Glauber dynamics of the Ising ferromagnet in a field on the body-centred cubic lattice

Every site of the body-centred cubic lattice (each site has 8 neighbours) has a spin + or −. A configuration's weight has a factor 4/3 per bond with equal spins and 3 per +. At rate 1 each site is redrawn given the rest. Bound the generator's least nonzero decay rate Δ, for all large periodic systems whose sides are multiples of 6 cells.

All bounds and ranges are rounded outwards (lower limits down, upper ones up). The percentage width comes from the printed bounds.

Dobrushin's bound. A one-site difference between two coupled copies heals at rate 1. It spreads to a neighbour no faster than its influence, the total variation by which it changes that neighbour's law. So Δ ≥ 1 − Σ influence. Throughout, outside neighbours are treated as independent, even if shared or adjacent, which only adds cases. A site's law, as one neighbour (the partner) changes, with one row for each value of its odds:
other neighbours | odds +:− without the partner | P(+) if the partner is +, − | influence (decimals rounded up)
+++++++ | 16384:729 | 65536/67723, 4096/4339 | 0.0238
++++++− | 1024:81 | 4096/4339, 256/283 | 0.0395
+++++−− | 64:9 | 256/283, 16/19 | 336/5377
++++−−− | 4:1 | 16/19, 3/4 | 7/76
+++−−−− | 9:4 | 3/4, 27/43 | 21/172
++−−−−− | 81:64 | 27/43, 243/499 | 0.1410
+−−−−−− | 729:1024 | 243/499, 2187/6283 | 0.1389
−−−−−−− | 6561:16384 | 2187/6283, 19683/85219 | 0.1172
With the largest influences rounded up, 1 − (8·0.141) is about −0.13, so it fails.

Pairs. Minus the generator is a sum H of projectors hₓ = 1 − (conditional average over site x), which commute unless adjacent, so H² ≥ H + Σ{h,h′} over bonds. Also {h,h′} ≥ −c(h + h′), with c the two sites' maximal correlation given the rest. The largest distinct values:
their odds without each other | joint weights | c²
81:64, 81:64 | [[6561,3888], [3888,4096]] | 0.01986
So the largest c equals the largest influence, and this gains nothing on Dobrushin.

The coefficient of h may depend on the other sites, which h leaves alone. An exact check shows {h,h′} + ah + a′h′ ≥ 0 with these a, listed by the site's odds without its partner, for partner +, −:
16384:729 → 0.099, −0.02; 1024:81 → 0.116, −0.02; 6561:16384 → 0.51, 0.099; 64:9 → 0.139, −0.018; 81:64 → 0.269, 0.016; 729:1024 → 0.347, 0.04; 4:1 → 0.169, −0.015; 9:4 → 0.213, −0.003
Over its bonds, a site's a add up, for example, to −2·0.02 + 6·0.139 = 0.794 amid ++++++−−; −3·0.018 + 5·0.169 = 0.791 amid +++++−−−; −4·0.015 + 4·0.213 = 0.792 amid ++++−−−−; 3·0.269 − 5·0.003 = 0.792 amid +++−−−−−; 6·0.016 + 2·0.347 = 0.79 amid ++−−−−−−; 0.51 + 7·0.04 = 0.79 amid +−−−−−−−; 8·0.099 = 0.792 amid −−−−−−−−. The largest possible sum is 0.794, so Δ ≥ 0.206.

Clusters. A semidefinite program shares the products in H² among the bonds and the connected sets of k sites, so that each set's Σb{h,h′} + Σah is ≥ 0 for every boundary. Then Δ ≥ 1 − Σa, summed over the sets that contain a site.
k | shapes | boundary cases | Δ ≥ (each a constant) | Δ ≥ (each a depends on the neighbours) | unknowns in the latter | seconds
2 | 1 | 36 | fails (≈ −0.13) | 0.211 | 16 | 0.04
3 | 1 | 288 | fails (≈ −0.12) | 0.270 | 55 | 0.5
4 | 3 | 2758 | fails (≈ −0.10) | 0.326 | 129 | 35
Without the positive products of non-neighbours, k = 4 gives 0.245.

Upper bound. Δ ≤ ⟨H²⟩/⟨H⟩ for any test function. Take Σεₓuₓ, with u = 1, −1 on +, − and ε of one sign. With dₓ = hₓuₓ, the ratio is 1 + 2Σ_bonds Re(ε*ε′)⟨dd′⟩/Σ_sites |ε|²⟨d²⟩. Each average lies between its extremes over all boundary conditions of a surrounding patch:
patch | ⟨d²⟩ | ⟨dd′⟩ | Δ ≤
16 sites (0.1 s) | 0.151 to 0.655 | −0.0879 to −0.0042 | 0.949
20 sites (2 s) | 0.152 to 0.57 | −0.0635 to −0.0042 | 0.942
Per cell, the last is 1 + (−8·0.0042)/(0.57). So 0.326 ≤ Δ ≤ 0.942, a width of 65% of the upper bound.